The hyperfine ground state of a donor with 65 nuclei

A spin 1/2, S₁, has H = Σ A S₁·I (model values, MHz) with 1 × ³¹P (I = 1/2, A = 60), 4 × ²⁹Si (I = 1/2, A = 40), 6 × ²⁹Si (I = 1/2, A = 20), 6 × ²⁹Si (I = 1/2, A = 12), 12 × ²⁹Si (I = 1/2, A = 10), 12 × ²⁹Si (I = 1/2, A = 8) and 24 × ²⁹Si (I = 1/2, A = 1). Bound the lowest energy E₀.

Bounds are rounded outwards (lower ones down, upper ones up), term by term in the sums for δ. Errors come from the printed bounds.

E₀ is at least the sum of the minima of H's parts, and for spins a ≤ b a dot product lies between −a(b+1) and ab. Nucleus by nucleus, E₀ ≥ −60×(1/2)×(1/2 + 1) − 4×40×(1/2)×(1/2 + 1) − 6×20×(1/2)×(1/2 + 1) − 6×12×(1/2)×(1/2 + 1) − 12×10×(1/2)×(1/2 + 1) − 12×8×(1/2)×(1/2 + 1) − 24×1×(1/2)×(1/2 + 1) = −489.

Call the groups' total spins S₂ to S₈. A star of bonds has no sign problem, so by Perron–Frobenius the ground state has each at its largest size, K = 1/2 for S₂, 4×1/2 = 2 for S₃, 6×1/2 = 3 for S₄, 6×1/2 = 3 for S₅, 12×1/2 = 6 for S₆, 12×1/2 = 6 for S₇ and 24×1/2 = 12 for S₈. Lieb–Mattis gives its total spin, S = |1/2 + 2 + 3 + 3 + 6 + 6 + 12 − 1/2| = 32. The collinear state gives E₀ ≤ −(1/2)×(60×1/2 + 40×2 + 20×3 + 12×3 + 10×6 + 8×6 + 1×12) = −163, and group by group E₀ ≥ −60×(1/2)×(1/2 + 1) − 40×(1/2)×(2 + 1) − 20×(1/2)×(3 + 1) − 12×(1/2)×(3 + 1) − 10×(1/2)×(6 + 1) − 8×(1/2)×(6 + 1) − 1×(1/2)×(12 + 1) = −238.5.

Slice the couplings into nested layers, each with one coupling to a sum of spins S(…):
  20 S₁·S₂ ≥ −20×(1/2)×(1/2 + 1) = −15
  20 S₁·S(2,3) ≥ −20×(1/2)×(5/2 + 1) = −35
  8 S₁·S(2,3,4) ≥ −8×(1/2)×(11/2 + 1) = −26
  2 S₁·S(2,3,4,5) ≥ −2×(1/2)×(17/2 + 1) = −9.5
  2 S₁·S(2…6) ≥ −2×(1/2)×(29/2 + 1) = −15.5
  7 S₁·S(2…7) ≥ −7×(1/2)×(41/2 + 1) = −75.25
  S₁·S(2…8) ≥ −1×(1/2)×(65/2 + 1) = −16.75
So E₀ ≥ −193.

For spin 1/2 and A > 0 the ground state has every group up and the central spin down, mixed with single flip-flops. Its energy is −ΣAK/2 − δ, where the secular equation reads δ = Σ A²K/(2ΣAK + 2δ − A). Here 2ΣAK = 652 and A²K = 60²×1/2 = 1800, 40²×2 = 3200, 20²×3 = 1200, 12²×3 = 432, 10²×6 = 600, 8²×6 = 384, 1²×12 = 12. The right side falls with δ, so upper and lower bounds alternate, starting from half the largest A:
  δ ≤ 30 gives δ ≥ 1800/652 + 3200/672 + 1200/692 + 432/700 + 600/702 + 384/704 + 12/711 ≥ 2.76 + 4.76 + 1.73 + 0.61 + 0.85 + 0.54 + 0.01 = 11.26
  δ ≥ 11.26 gives δ ≤ 1800/614.52 + 3200/634.52 + 1200/654.52 + 432/662.52 + 600/664.52 + 384/666.52 + 12/673.52 ≤ 2.93 + 5.05 + 1.84 + 0.66 + 0.91 + 0.58 + 0.02 = 11.99
  δ ≤ 11.99 gives δ ≥ 1800/615.98 + 3200/635.98 + 1200/655.98 + 432/663.98 + 600/665.98 + 384/667.98 + 12/674.98 ≥ 2.922 + 5.031 + 1.829 + 0.65 + 0.9 + 0.574 + 0.017 = 11.923
  δ ≥ 11.923 gives δ ≤ 1800/615.846 + 3200/635.846 + 1200/655.846 + 432/663.846 + 600/665.846 + 384/667.846 + 12/674.846 ≤ 2.923 + 5.033 + 1.83 + 0.651 + 0.902 + 0.575 + 0.018 = 11.932
So E₀ ≥ −(652/4 + 11.932) = −174.932, and E₀ ≤ −174.923.

From above, couple spins of sizes a and b to c (a ⊗ b → c), step by step. In a coupled state Sᵢ acts as gᵢS(X) (projection theorem), with g = 1 at first. Joining X to Y adds the energy G times the product S(X)·S(Y), where G = Σ A gᵢgⱼ over the bonds between them:
  Align S(2…7) to 41/2: g = 1/41 for spin 1/2, 4/41 for spin 2, 6/41 for spin 3 and 12/41 for spin 6.
  S₁ with S(2…7), 1/2 ⊗ 41/2 → 20: product (420 − 0.75 − 440.75)/2 = −10.75, G = 60×(1/41) + 40×(4/41) + 20×(6/41) + 12×(6/41) + 10×(12/41) + 8×(12/41) = 628/41, energy −6751/41; g scales by (0.75 − 10.75)/420 = −1/42 and 43/42.
  S(1…7) with S₈, 20 ⊗ 12 → 32: product (1056 − 420 − 156)/2 = 240, G = 1×(−1/42) = −1/42, energy −40/7.
So E₀ ≤ −6751/41 − 40/7 < −170.37, with S = 32.

Diagonalizing 8 states certifies −174.9296 ≤ E₀ ≤ −174.9295 MHz. Measured from the upper end, and relative to the 11.9295 that it gains below the collinear state, the errors are 2633% for nuclei, 533% for groups, 151% for layers, 0.021% for δ's lower bound on E₀ and 38% for the coupled state. At total Sᶻ = 32, ⟨Sᶻ⟩ ≈ −0.464 for S₁, 0.491 for S₂, 1.985 for S₃, 2.995 for S₄, 2.998 for S₅, 5.997 for S₆, 5.998 for S₇ and 12.000 for S₈.